A sum of squares for a cluster–Ising model on a graph of six sites and eight bonds

Each site has a spin ½ with Pauli matrices X, Y, Z, and a string is a product of these. Enclose the lowest eigenvalue E₀ of
  (a) H = −X₁Z₂Z₃ − 2Z₁X₂Z₄Z₅ − 2Z₁X₃Z₄Z₅ − 2Z₂Z₃X₄Z₆ − 2Z₂Z₃X₅Z₆ − Z₄Z₅X₆ − X₁X₂ − X₁X₃ − 2X₂X₄ − 3X₂X₅ − 3X₃X₄ − 3X₃X₅ − X₄X₆ − X₅X₆
  (b) H = −2X₁Z₂Z₃ − 3Z₁X₂Z₄Z₅ − 3Z₁X₃Z₄Z₅ − 3Z₂Z₃X₄Z₆ − 3Z₂Z₃X₅Z₆ − 2Z₄Z₅X₆ − Z₁Z₂ − Z₁Z₃ − Z₂Z₄ − Z₂Z₅ − Z₃Z₄ − Z₃Z₅ − Z₄Z₆ − Z₅Z₆

Bounds are rounded outwards (lower ones down, upper ones up). Unless stated otherwise, percentages come from the rounded numbers as printed.

(a) Giving each term its own lowest eigenvalue, E₀ ≥ −25. The aim is to write the energy as a constant plus squares A†A, whose means cannot be negative. H is unchanged by the site permutation (1 6)(2 4)(3 5). Average the ground state over the group that this generates, and write ≃ between operators that then have equal means. Then H ≃ −2X₁Z₂Z₃ − 4Z₁X₂Z₄Z₅ − 4Z₁X₃Z₄Z₅ − 2X₁X₂ − 2X₁X₃ − 2X₂X₄ − 6X₂X₅ − 3X₃X₅. In A†A, two strings with real coefficients leave a cross term only if they commute, and a relative factor i reverses that. Take
  A₁ = 9 − 10X₃X₄ − 4iZ₂Z₃Y₆ − 4iX₁Z₂Y₃X₄
    A₁†A₁ = 213 − 180X₃X₄ + 80Z₂Y₃X₄Y₆ − 80X₁Z₂Z₃ ≃ 213 − 180X₂X₅ + 80Y₁X₂Z₄Y₅ − 80X₁Z₂Z₃
  A₂ = X₃X₅ − 4X₄X₆ + X₅X₆ + 2iZ₂Y₃Z₆ − 2iZ₂Z₃Y₆ + 2X₂X₆
    A₂†A₂ = 30 − 8X₃X₄X₅X₆ − 6X₃X₆ + 4X₂X₃X₅X₆ − 8X₄X₅ − 16Z₂Y₃X₄Y₆ − 16Z₂Z₃X₄Z₆ − 16X₂X₄ + 4X₂X₅ ≃ 30 − 8X₁X₂X₃X₅ − 6X₁X₅ + 4X₁X₃X₄X₅ − 8X₂X₃ − 16Y₁X₂Z₄Y₅ − 16Z₁X₂Z₄Z₅ − 16X₂X₄ + 4X₂X₅
  A₃ = 10 − 2Z₂Z₃X₄Z₆ − 4Z₂Z₃X₅Z₆ − 2X₁X₂ − 2X₁X₃ − 2X₂X₅ − 3X₃X₅
    A₃² = 141 − 40Z₂Z₃X₄Z₆ − 80Z₂Z₃X₅Z₆ − 40X₁X₂ − 40X₁X₃ − 40X₂X₅ − 60X₃X₅ + 16X₄X₅ + 20X₂X₃ + 20X₁X₅ + 20X₁X₂X₃X₅ ≃ 141 − 40Z₁X₂Z₄Z₅ − 80Z₁X₃Z₄Z₅ − 40X₁X₂ − 40X₁X₃ − 40X₂X₅ − 60X₃X₅ + 36X₂X₃ + 20X₁X₅ + 20X₁X₂X₃X₅
Let W = A₁†A₁ + 5A₂†A₂ + 2A₃², and compare it with the energy term by term:
operator | coefficient in W | in 40H
X₁Z₂Z₃ | −80 | −80
Z₁X₂Z₄Z₅ | 5·(−16) + 2·(−40) = −160 | −160
Z₁X₃Z₄Z₅ | 2·(−80) = −160 | −160
X₁X₂ | 2·(−40) = −80 | −80
X₁X₃ | 2·(−40) = −80 | −80
X₂X₄ | 5·(−16) = −80 | −80
X₂X₅ | −180 + 5·4 + 2·(−40) = −240 | −240
X₃X₅ | 2·(−60) = −120 | −120
Y₁X₂Z₄Y₅ | 80 + 5·(−16) = 0 | 0
X₁X₂X₃X₅ | 5·(−8) + 2·20 = 0 | 0
X₁X₅ | 5·(−6) + 2·20 = 10 | 0
X₁X₃X₄X₅ | 5·4 = 20 | 0
X₂X₃ | 5·(−8) + 2·36 = 32 | 0
1 | 213 + 5·30 + 2·141 = 645 | 0
So 40H ≃ W − 645 − 10X₁X₅ − 20X₁X₃X₄X₅ − 32X₂X₃. As ⟨W⟩ ≥ 0 and no string's mean exceeds 1 in size, E₀ ≥ (−645 − 10 − 20 − 32)/40 = −17.675.

For an upper bound, start from the uniform mixture with X₁X₂ = X₃X₄ = X₂X₅ = X₃X₅ = X₄X₆ = 1. With c = cos θ and s = sin θ, U = exp(iθG/2) has U†PU = cP + i·sPG if P anticommutes with G. Apply U in turn for
  G = Y₂Z₃Z₆, c₁ = 24/25, s₁ = 7/25
  G = Z₁Y₄Z₅, c₂ = 24/25, s₂ = 7/25
Only products of the fixed strings have nonzero means in the starting state, so ⟨X₁Z₂Z₃⟩ = ⟨Z₄Z₅X₆⟩ = 0, ⟨Z₁X₂Z₄Z₅⟩ = ⟨Z₁X₃Z₄Z₅⟩ = c₁s₂ = 168/625, ⟨Z₂Z₃X₄Z₆⟩ = ⟨Z₂Z₃X₅Z₆⟩ = s₁c₂ = 168/625, ⟨X₁X₂⟩ = ⟨X₁X₃⟩ = ⟨X₂X₄⟩ = ⟨X₂X₅⟩ = ⟨X₃X₄⟩ = ⟨X₃X₅⟩ = ⟨X₄X₆⟩ = ⟨X₅X₆⟩ = c₁c₂ = 576/625. This gives ⟨H⟩ = −2·(168/625) − 2·(168/625) − 2·(168/625) − 2·(168/625) − 576/625 − 576/625 − 2·(576/625) − 3·(576/625) − 3·(576/625) − 3·(576/625) − 576/625 − 576/625 = −15.9744.

Hence −17.675 ≤ E₀ ≤ −15.9744, a gap of 11% of the trial energy's depth below the spectrum's mean (at 0). Numerically (uncertified) E₀ ≈ −17.2145, so the upper bound has 73% of the slack. Of the unrounded lower bound's slack in the ground state, in shares rounded to add up, the squares in turn hold 24%, 28%, 27%, and the leftover terms 21%.

(b) Term by term, E₀ ≥ −24. H is unchanged by the site permutations (1 6)(2 4 3 5) and (2 3). Average the ground state over the group that these generate, and write ≃ between operators that then have equal means. Then H ≃ −4X₁Z₂Z₃ − 12Z₁X₂Z₄Z₅ − 4Z₁Z₂ − 4Z₂Z₄. Take
  A₁ = 3 − 3Z₄Z₅X₆ − Z₃Z₆
    A₁² = 19 − 18Z₄Z₅X₆ − 6Z₃Z₆ ≃ 19 − 18X₁Z₂Z₃ − 6Z₁Z₄
  A₂ = 10 − 9Z₁X₃Z₄Z₅ − 3Z₁Z₃ − 3Z₃Z₄
    A₂² = 199 − 180Z₁X₃Z₄Z₅ − 60Z₁Z₃ − 60Z₃Z₄ + 18Z₁Z₄ ≃ 199 − 180Z₁X₂Z₄Z₅ − 60Z₁Z₂ − 60Z₂Z₄ + 18Z₁Z₄
Let W = 3A₁² + A₂²:
operator | in W | in 15H
X₁Z₂Z₃ | 3·(−18) = −54 | −60
Z₁X₂Z₄Z₅ | −180 | −180
Z₁Z₂ | −60 | −60
Z₂Z₄ | −60 | −60
Z₁Z₄ | 3·(−6) + 18 = 0 | 0
1 | 3·19 + 199 = 256 | 0
So 15H ≃ W − 256 − 6X₁Z₂Z₃. Thus E₀ ≥ (−256 − 6)/15 = −262/15 ≥ −17.4667.

For an upper bound, take the state with X₁Z₂Z₃ = Z₁X₂Z₄Z₅ = Z₁X₃Z₄Z₅ = Z₄Z₅X₆ = Z₂Z₃X₄Z₆ = Z₂Z₃X₅Z₆ = 1. Only products of the fixed strings have nonzero means, so ⟨Z₁Z₂⟩ = ⟨Z₁Z₃⟩ = ⟨Z₂Z₄⟩ = ⟨Z₂Z₅⟩ = ⟨Z₃Z₄⟩ = ⟨Z₃Z₅⟩ = ⟨Z₄Z₆⟩ = ⟨Z₅Z₆⟩ = 0. This gives ⟨H⟩ = −2 − 3 − 3 − 3 − 3 − 2 = −16.

Hence −17.4667 ≤ E₀ ≤ −16, a gap of 9.2% of the trial energy's depth below the spectrum's mean (at 0). Numerically E₀ ≈ −16.8310, so the upper bound has 57% of the slack. The squares hold 37%, 59%, and the leftover terms 4%.